Kambe's coupling scheme for a Heisenberg magnet on a graph of seven sites and twelve bonds

Site i has spin sᵢ and spin vector Sᵢ (ħ = 1). Find the lowest eigenvalue E₀, and the fields h at which the magnetization jumps when −hΣᵢ Sᵢᶻ is added, for
  (a) H = S₁·S₆ + S₁·S₇ + S₂·S₆ + S₂·S₇ + S₃·S₄ + S₃·S₆ + S₃·S₇ + S₄·S₆ + S₄·S₇ + S₅·S₆ + S₅·S₇ + 4S₆·S₇, with all spins 1/2
  (b) H = 2S₁·S₆ + 2S₁·S₇ + 2S₂·S₆ + 2S₂·S₇ + S₃·S₄ + 2S₃·S₆ + 2S₃·S₇ + 2S₄·S₆ + 2S₄·S₇ + 2S₅·S₆ + 2S₅·S₇ + 2S₆·S₇, with all spins 1/2
  (c) H = 2S₁·S₆ + 2S₁·S₇ + 2S₂·S₆ + 2S₂·S₇ + S₃·S₄ + 2S₃·S₆ + 2S₃·S₇ + 2S₄·S₆ + 2S₄·S₇ + 2S₅·S₆ + 2S₅·S₇ − 2S₆·S₇, with all spins 1/2
  (d) H = 3S₁·S₆ + 3S₁·S₇ + 3S₂·S₆ + 3S₂·S₇ + 2S₃·S₄ + 3S₃·S₆ + 3S₃·S₇ + 3S₄·S₆ + 3S₄·S₇ + 3S₅·S₆ + 3S₅·S₇ + 6S₆·S₇, with all spins 1/2

(a) Let A = S₁ + S₂, B = S₃ + S₄, C = A + B, D = C + S₅, F = S₆ + S₇, S = D + F. Then
  H = S₃·S₄ + 4S₆·S₇ + D·F = (1/2)B² − (1/2)D² + (3/2)F² + (1/2)S² − 15/4.
These squares commute, a group of spin p has the square p(p + 1), and only the triangle rule ties their spins. For each spin of each group, keep the least sum of the terms within it, with the spins of its two parts that reach it:
  For A, spin 0 gives 0; 1 gives 0
  For B, spin 0 gives 0; 1 gives 1
  For C, spin 0 from (0, 0) gives 0; 1 from (1, 0) gives 0; 2 from (1, 1) gives 1
  For D, spin 1/2 from (0, 1/2) gives −3/8; 3/2 from (1, 1/2) gives −15/8; 5/2 from (2, 1/2) gives 1 − 35/8 = −27/8
  For F, spin 0 gives 0; 1 gives 3
  For S, spin 1/2 from (1/2, 0) gives −3/8 + 3/8 = 0; 3/2 from (3/2, 0) gives −15/8 + 15/8 = 0; 5/2 from (5/2, 0) gives −27/8 + 35/8 = 1; 7/2 from (5/2, 1) gives −27/8 + 3 + 63/8 = 15/2

So E₀ = −15/4, at total spin 1/2 or 3/2. Minimizing each square separately would give −31/4, 107% too low. The slopes of the lower convex hull of the last line are the fields: the magnetization jumps to 5/2 at h = 1 and to 7/2 at h = 13/2.

(b) With the same groups,
  H = S₃·S₄ + 2S₆·S₇ + 2D·F = (1/2)B² − D² + S² − 9/4.
The least partial sums are
  For A, spin 0 gives 0; 1 gives 0
  For B, spin 0 gives 0; 1 gives 1
  For C, spin 0 from (0, 0) gives 0; 1 from (1, 0) gives 0; 2 from (1, 1) gives 1
  For D, spin 1/2 from (0, 1/2) gives −3/4; 3/2 from (1, 1/2) gives −15/4; 5/2 from (2, 1/2) gives 1 − 35/4 = −31/4
  For F, spin 0 gives 0; 1 gives 0
  For S, spin 1/2 from (3/2, 1) gives −15/4 + 3/4 = −3; 3/2 from (5/2, 1) gives −31/4 + 15/4 = −4; 5/2 from (5/2, 0) gives −31/4 + 35/4 = 1; 7/2 from (5/2, 1) gives −31/4 + 63/4 = 8

So E₀ = −4 − 9/4 = −25/4, at total spin 3/2. Minimizing each square separately would give −41/4, 64% too low. The magnetization jumps to 5/2 at h = 5 and to 7/2 at h = 7.

(c) With the same groups,
  H = S₃·S₄ − 2S₆·S₇ + 2D·F = (1/2)B² − D² − 2F² + S² + 3/4.
The least partial sums are
  For A, spin 0 gives 0; 1 gives 0
  For B, spin 0 gives 0; 1 gives 1
  For C, spin 0 from (0, 0) gives 0; 1 from (1, 0) gives 0; 2 from (1, 1) gives 1
  For D, spin 1/2 from (0, 1/2) gives −3/4; 3/2 from (1, 1/2) gives −15/4; 5/2 from (2, 1/2) gives 1 − 35/4 = −31/4
  For F, spin 0 gives 0; 1 gives −4
  For S, spin 1/2 from (3/2, 1) gives −15/4 − 4 + 3/4 = −7; 3/2 from (5/2, 1) gives −31/4 − 4 + 15/4 = −8; 5/2 from (5/2, 1) gives −31/4 − 4 + 35/4 = −3; 7/2 from (5/2, 1) gives −31/4 − 4 + 63/4 = 4

So E₀ = −8 + 3/4 = −29/4, at total spin 3/2. Minimizing each square separately would give −45/4, 55% too low. The magnetization jumps to 5/2 at h = 5 and to 7/2 at h = 7.

(d) With the same groups,
  H = 2S₃·S₄ + 6S₆·S₇ + 3D·F = B² − (3/2)D² + (3/2)F² + (3/2)S² − 6.
The least partial sums are
  For A, spin 0 gives 0; 1 gives 0
  For B, spin 0 gives 0; 1 gives 2
  For C, spin 0 from (0, 0) gives 0; 1 from (1, 0) gives 0; 2 from (1, 1) gives 2
  For D, spin 1/2 from (0, 1/2) gives −9/8; 3/2 from (1, 1/2) gives −45/8; 5/2 from (2, 1/2) gives 2 − 105/8 = −89/8
  For F, spin 0 gives 0; 1 gives 3
  For S, spin 1/2 from (3/2, 1) gives −45/8 + 3 + 9/8 = −3/2; 3/2 from (5/2, 1) gives −89/8 + 3 + 45/8 = −5/2; 5/2 from (5/2, 0) gives −89/8 + 105/8 = 2; 7/2 from (5/2, 1) gives −89/8 + 3 + 189/8 = 31/2

So E₀ = −5/2 − 6 = −17/2, at total spin 3/2. Minimizing each square separately would give −18, 112% too low. The magnetization jumps to 5/2 at h = 9/2 and to 7/2 at h = 27/2.